7 + 6 + 3 unequal charges on the sphere S² with the Riesz repulsion 1/r²

16 classical particles lie on the unit sphere in ℝ³: 7 of kind A with charge q = 1, 6 of kind B with charge q = 2 and 3 of kind C with charge q = 3. A pair at chord distance r has the energy qq′ times 1/r². Enclose the lowest total energy E₀.

Bounds are rounded outwards (lower ones down, upper ones up). Unless stated otherwise, gaps come from the printed bounds, and shares of the gap are rounded so that they add up.

With t = x·y = 1 − r²/2, two unit charges have f(t) = 1/(2 − 2t). The zonal polynomials of S² are P₁ = t, P₂ = (3t² − 1)/2, P₃ = (5t³ − 3t)/2, P₄ = (35t⁴ − 30t² + 3)/8, … By the addition theorem, Σ_ij z_i z_j P_k(t_ij) ≥ 0 for any weights z.

First take z = q. Then any h = Σ c_k P_k ≤ f with c₁, c₂, … ≥ 0 gives E₀ ≥ [784c₀ − 58h(1)]/2, as Σq = 28 and Σq² = 58. That is the Delsarte–Yudin problem for M = 392/29 ≈ 13.517 equal particles. If their low multipoles vanished, a particle's partners would have Σ t^j = M⟨t^j⟩ − 1, with the uniform average ⟨t^j⟩, that is −1, 3.5057, −1, 1.7034, −1, 0.931, … The best h of degree m touches f at the nodes t of their Gauss or Radau rule, with weights w, and proves 29 Σ w f. The table uses the unrounded t and w.
m | t (w) | f(t) | lower bound
1 | −0.080 (12.52) | 0.4630 | 168.0
2 | −1 (3.06), 0.218 (9.46) | 0.2500, 0.6390 | 197.4
3 | −0.629 (5.96), 0.419 (6.56) | 0.3070, 0.8601 | 216.6
4 | −1 (1.23), −0.409 (5.9), 0.489 (5.39) | 0.2500, 0.3549, 0.9792 | 222.72
5 | −0.873 (2.29), −0.299 (5.21), 0.508 (5.03) | 0.2670, 0.3848, 1.017 | 223.95

A single h touches f at the same t for all pairs, whatever their charges. Instead give pairs of the kinds a and b their own h_ab = c_ab + Σ G_k[a, b] P_k ≤ f. If the matrices G_k are positive semidefinite, each multipole term T_k = ½ Σ_ij q_i q_j G_k[a_i, a_j] P_k(t_ij) is nonnegative, and E is a constant plus Σ_pairs qq′(f − h_ab) + Σ T_k. A certificate of degree 3, checked in interval arithmetic, is
h_AA = 0.7493 + 1.025 P₁ + 0.723 P₂ + 0.413 P₃
h_AB = 0.7408 + 0.938 P₁ + 0.619 P₂ + 0.303 P₃
h_AC = 0.7277 + 0.868 P₁ + 0.538 P₂ + 0.233 P₃
h_BB = 0.7255 + 0.859 P₁ + 0.532 P₂ + 0.224 P₃
h_BC = 0.7085 + 0.795 P₁ + 0.461 P₂ + 0.172 P₃
h_CC = 0.6893 + 0.736 P₁ + 0.401 P₂ + 0.133 P₃
The G_k pass an exact positivity test, with determinants 1.4×10⁻⁷, 8.7×10⁻⁷, 6.3×10⁻⁷. The constant is qq′c_ab for each pair, less ½q² Σ_k G_k[a, a] for each particle:
E₀ ≥ 21 × 0.7493 + 84 × 0.7408 + 63 × 0.7277 + 60 × 0.7255 + 108 × 0.7085 + 27 × 0.6893 − 3.5 × 2.161 − 12 × 1.615 − 13.5 × 1.27 = 218.3782.

Semidefinite programs give the best certificates. The middle columns are the dual optimum's nearest shell with at least 0.05 partners, as t (partners), and are uncertified.
degree | A around A | A around B | A around C | B around B | B around C | C around C | lower bound | seconds
1 | −0.0002 (6) | −0.037 (7) | −0.075 (7) | −0.076 (5) | −0.114 (6) | −0.154 (2) | 168.3 | 0.1
2 | 0.329 (5.07) | 0.277 (5.48) | 0.225 (4.45) | 0.221 (3.28) | 0.166 (5.15) | 0.106 (1.44) | 198.1 | 0.1
3 | 0.561 (3.59) | 0.495 (2.91) | 0.428 (4.18) | 0.421 (3.32) | 0.347 (2.82) | 0.265 (1.19) | 218.4 | 0.2
4 | 0.658 (3.12) | 0.581 (1.99) | 0.502 (3.5) | 0.492 (3.07) | 0.401 (2.22) | 0.296 (1.24) | 225.81 | 0.3
6 | 0.724 (0.86) | 0.625 (2.49) | 0.556 (3.85) | 0.507 (1.99) | 0.411 (2.57) | 0.302 (0.09) | 228.895 | 0.4
10 | 0.707 (0.96) | 0.626 (2.33) | 0.556 (3.95) | 0.523 (2.01) | 0.437 (2.29) | −0.312 (1.88) | 229.150 | 0.8
18 | 0.707 (0.97) | 0.626 (2.32) | 0.556 (3.95) | 0.523 (2.01) | 0.438 (2.29) | −0.316 (1.86) | 229.153 | 1.6

The best of 800 numerical descents (point group Cs) has its nearest pairs in these ranges (up to four in a row).
pairs | t (partners) | energy of all such pairs
A around A | 0.73 to 0.67 (2.29), 0.15 to 0.05 (2.29), −0.15 (0.29), −0.21 (0.57) | 19.7167
A around B | 0.65 to 0.61 (1.83), 0.01 to −0.06 (1.17), −0.19 to −0.24 (1), −0.48 to −0.55 (1.33) | 52.9906
A around C | 0.58 to 0.52 (2.67), −0.02 (0.67), −0.17 to −0.18 (1.33), −0.71 (0.67) | 40.3692
B around B | 0.54 to 0.52 (1.67), −0.005 (0.67), −0.29 to −0.31 (1.33), −0.55 (0.33) | 36.0296
B around C | 0.47 to 0.41 (3.33), −0.16 to −0.22 (1), −0.39 to −0.43 (1), −0.98 (0.67) | 71.0378
C around C | −0.34 (0.67), −0.5 (1.33) | 9.3536
So 229.153 ≤ E₀ ≤ 229.498. Relative to the upper bound, the gap is 2.4% with a single h of degree 5, and with matrices 27% at degree 1, 14% at 2, 4.8% at 3, 1.6% at 4, 0.26% at 6, 0.15% at 10 and 0.15% at 18.

From unrounded values, the last gap comes from T₁ (36%), f − h on BC pairs (8%), f − h on AB pairs (7%), f − h on AC pairs (7%) and other terms, each no larger (42% in all). In the degree-18 certificate, the top eigenvectors of G₁, G₂, …, times the charges, weight a C 2.36, 1.99, 1.55, 1.04, 0.45, −0.31, −1.34 times as much as an A, against the charge ratio 3.